An electron in a layer with image forces and an electric field: Temple and Lehmann bounds

In effective atomic units, H = −½ d²/dz² − 0.25/z − 0.01z acts in the 1D continuum region 0 < z < 10, with ψ = 0 on both walls. The 1/z term is the attraction to an image charge. The electric force is 0.01, towards the right wall. Enclose E, the lowest level.

Bounds, including intermediate ones, are rounded outwards (lower ones down, upper ones up). Gaps and percentages come from the printed numbers.

If E < ρ ≤ E₂, the second level, then (H − E)(H − ρ) ≥ 0. That gives Temple's E ≥ ⟨H⟩ − variance/(ρ − ⟨H⟩) whenever ⟨H⟩ < ρ. The term −0.01z is at least −0.1. Removing the wall at z = 10 lowers every level, to the Coulomb level n = 2, so E₂ ≥ −0.25²/(2·2²) − 0.1 ≥ −0.1079. A share 0.4 of the kinetic energy holds −0.25/z above its level n = 1, −0.03125/0.4. The other 0.6 sees the empty cavity, whose second level exceeds 0.1973, so E₂ ≥ 0.6·0.1973 − 0.03125/0.4 − 0.1 ≥ −0.05975. The tangent 0.25/z ≤ (1/8)/z² + 1/8 turns the empty cavity's Bessel order 1/2 into 0. That function's second positive zero exceeds 5.52, so E₂ ≥ 5.52²/200 − 1/8 − 0.1 ≥ −0.07265. For a higher floor, a polynomial with one node whose local energy Hψ/ψ is proved to exceed 0.065 shows that E₂ does too. Rounding down, take ρ = 0.06.

Put z = 10x and write ψ = f(x). On 0 < x < 1,
  Hf = [−x f″ − (5 + 20x²)f]/(200x).
The measure is dx, and f needs f(0) = 0 and f(1) = 0. The first three basis functions are
  f₁ = x − x²,  Hf₁ = −3/200 + (1/40)x − (1/10)x² + (1/10)x³
  f₂ = x² − x³,  Hf₂ = −1/100 + (1/200)x + (1/40)x² − (1/10)x³ + (1/10)x⁴
  f₃ = x³ − x⁴,  Hf₃ = −(3/100)x + (7/200)x² + (1/40)x³ − (1/10)x⁴ + (1/10)x⁵
i, j | ⟨fᵢ, fⱼ⟩ | ⟨fᵢ, Hfⱼ⟩ | ⟨Hfᵢ, Hfⱼ⟩
1, 1 | 1/30 | −1/480 | 43/280000
1, 2 | 1/60 | −1/1050 | 97/1120000
2, 2 | 1/105 | −29/84000 | 67/1008000
1, 3 | 1/105 | −43/84000 | 17/315000
2, 3 | 1/168 | −17/126000 | 583/10080000
3, 3 | 1/252 | 1/504000 | 1607/23100000

Alone, f₁ has ⟨H⟩ = −1/16 ≈ −0.062500 and variance 7.009e-4. Subtracting 7.009e-4/0.1225 ≈ 0.005722 gives E ≥ −0.06823.
The 2×2 secular equation 11200ε² − 112ε − 53 = 0 has roots −0.063972 and 0.073973 (rounded up), so E ≤ −0.063972. Lehmann's vector, which maximizes the Temple bound, is near
  f = 2f₁ − f₂ = 2x − 3x² + x³,
  Hf = −1/50 + (9/200)x − (9/40)x² + (3/10)x³ − (1/10)x⁴,
with ⟨H⟩ = −409/6400 ≈ −0.06391 and variance 3.040e-4. Subtracting 3.040e-4/0.1239 ≈ 0.00245 gives E ≥ −0.06636.
The 3×3 secular equation ε³ − 0.357500ε² − 0.00253333ε + 0.00157154 ≈ 0 has roots −0.064129, 0.069616 and 0.35202 (rounded up), so E ≤ −0.064129. Lehmann's vector is near
  f = 4f₁ − 5f₂ + 2f₃ = 4x − 9x² + 7x³ − 2x⁴,
  Hf = −1/100 + (3/200)x − (91/200)x² + (19/20)x³ − (7/10)x⁴ + (1/5)x⁵,
with ⟨H⟩ = −2357/38800 ≈ −0.06075 and variance 4.637e-4. Subtracting 4.637e-4/0.1208 ≈ 0.00384 gives E ≥ −0.06459.

More polynomials close the gap, which is given relative to Δ = E₂ − E ≈ 0.130:
functions | Ritz upper | Temple with Ritz's vector | Lehmann lower | gap/Δ | seconds
1 | −0.0624 | −0.0683 | −0.0683 | 0.045 | 0.002
2 | −0.0639 | −0.0665 | −0.0664 | 0.019 | 0.002
3 | −0.06412 | −0.06592 | −0.06457 | 0.0035 | 0.004
4 | −0.064260 | −0.064348 | −0.064309 | 3.8e-4 | 0.004
6 | −0.06426322 | −0.06426432 | −0.06426372 | 3.8e-6 | 0.007
8 | −0.06426323769 | −0.06426323844 | −0.06426323797 | 2.2e-9 | 0.01

The lower bound that each floor gives, with three functions:
floor | ρ | Lehmann
free atom | −0.1079 | no bound
shared kinetic energy | −0.05975 | −0.106105
inverse-square tangent | −0.07265 | no bound
local energy | 0.065 | −0.064379
At ρ = 0.06, raising the lower bound from −0.06457 to −0.06426323797 closes 68% of the 3-function gap.

The lowest level of H + gz is concave in g, with slope ⟨z⟩. Local-energy bounds put it above −0.06380340 at g = 0.0001, above −0.06472364 at g = −0.0001 and below −0.06426323 at g = 0. The two chords give 4.5983 ≤ ⟨z⟩ ≤ 4.6041.